Magnetization steps of spins 1/2 on a sawtooth ring of 7 triangles

All 14 sites have spin s = 1/2. H = Σ J Sᵢ·Sⱼ over 21 bonds:
J = 2 on 1–2, 1–14, 2–3, 3–4, 4–5, 5–6, 6–7, 7–8, 8–9, 9–10, 10–11, 11–12, 12–13, 13–14
J = 1 on 1–3, 1–13, 3–5, 5–7, 7–9, 9–11, 11–13
Bound the lowest energy E(S) of each total spin. With M the total Sᶻ, which M are provably the ground state's in H − hM?

Bounds on E(S) are rounded outwards (lower ones down, upper ones up). Gaps, steps and percentages come from the printed numbers.

The polarized state has E(7) = 14×0.5 + 7×0.25 = 8.75. A magnon Σ uᵢS⁻ᵢ lowers this by ε if εuᵢ = Σⱼ J sⱼ(uᵢ − uⱼ). Here Σⱼ J sⱼ is 3 on {1,3,5,7,9,11,13} and 2 on {2,4,6,8,10,12,14}, which leads to ε(ε − 4)⁷(ε³ − (7/2)ε² + (7/2)ε − 7/8)² = 0. The largest ε is 4 (7-fold). Magnons are bosons whose hard cores and SᶻSᶻ repulsion (J > 0) only raise the energy, so E(7 − k) ≥ 8.75 − 4k, and ε is the saturation field. A mode with this ε has u = 2 on {1} and −1 on {2,14}, and 0 elsewhere. Others live on {4,5,6} and {8,9,10}. No bond joins these sets, so the bound is attained for k ≤ 3, and M jumps by at least 3 at h = 4.

For S = 2, split H − 2M into solvable pieces and their symmetry images, whose minima add up to a lower bound. S(A) sums the spins on the sites A, and a ⊗ b → c gives the sizes of two spins and of their sum. M′ is a piece's own M:
  S₁·S₂ − M′ is least at 1/2 ⊗ 1/2 → 0: −0.75 − 1×0 = −0.75 [14 images]
  0.5 S(1,2,3)² is least at spin 1/2: 0.5×0.75 = 0.375 [7 images]
Bonds in several pieces get their full J: 2×1 = 2 on 1–2 (and bonds equivalent by symmetry). The pieces' fields total 2×1 = 2 on every site. Subtract the squares' s(s+1) terms, 7.875. The sum is −14×0.75 + 7×0.375 − 7.875 = −15.75, so at M = S, E(S) ≥ −15.75 + 2S.

A moment bound minimizes ⟨H⟩ requiring only ⟨O†O⟩ ≥ 0 for spin polynomials O of a given degree (at degree 3, scalars and vectors on connected sites), and that S² acts as S(S+1) in the moments used. From degree 2 it also uses two facts about a sector's lowest state: ⟨[H, Sᵢ·Sⱼ×Sₖ]⟩ = 0, and ⟨[O, [H, O]]⟩ ≥ 0 for O = Σ c Sᵢ·Sⱼ. At S = 2 the sizes are 10 (<0.1 s), 250 (0.3 s) and 626 (0.8 s) moments. Certified bounds on E(S), with the pieces retuned for each S:
S | multiplets | magnons ≥ | pieces ≥ | degree 1 ≥ | degree 2 ≥ | degree 3 ≥ | trial ≤
6 | 13 | 4.750 | 4.250 | −3.751 | 4.322 | 4.680 | 4.750
5 | 77 | 0.750 | −0.250 | −7.179 | 0.062 | 0.573 | 0.750
4 | 273 | −3.250 | −4.750 | −10.036 | −3.824 | −3.386 | −3.250
3 | 637 | −7.250 | −9.250 | −12.322 | −7.170 | −6.883 | −6.736
2 | 1001 | −11.250 | −11.750 | −14.036 | −9.571 | −9.319 | −9.223
1 | 1001 | −15.250 | −12.250 | −15.179 | −10.900 | −10.822 | −10.780
0 | 429 | −19.250 | −12.250 | −15.751 | −11.308 | −11.304 | −11.302

Relative to the spectrum's width, about 8.75 + 11.302 = 20.052, the worst gaps to the trial energies are 40% for magnons (at S = 0), 13% for pieces (at S = 2), 42% for degree 1 (at S = 6), 3.4% for degree 2 (at S = 5) and 0.88% for degree 3 (at S = 5).

M = S is lowest wherever its trial energy − hS is below the lower bound − hS′ of every other spin S′. That proves these steps below saturation:
  M = 0 between h = 0 and −10.822 + 11.302 = 0.48
  M = 1 between h = −10.78 + 11.304 = 0.524 and −9.319 + 10.78 = 1.461
  M = 2 between h = −9.223 + 10.822 = 1.599 and −6.883 + 9.223 = 2.34
  M = 3 between h = −6.736 + 9.319 = 2.583 and −3.25 + 6.736 = 3.486
  M = 4 between h = −3.25 + 6.883 = 3.633 and 0.75 + 3.25 = 4
The widest of these, at 1/7 of the full M, spans 23% of the saturation field.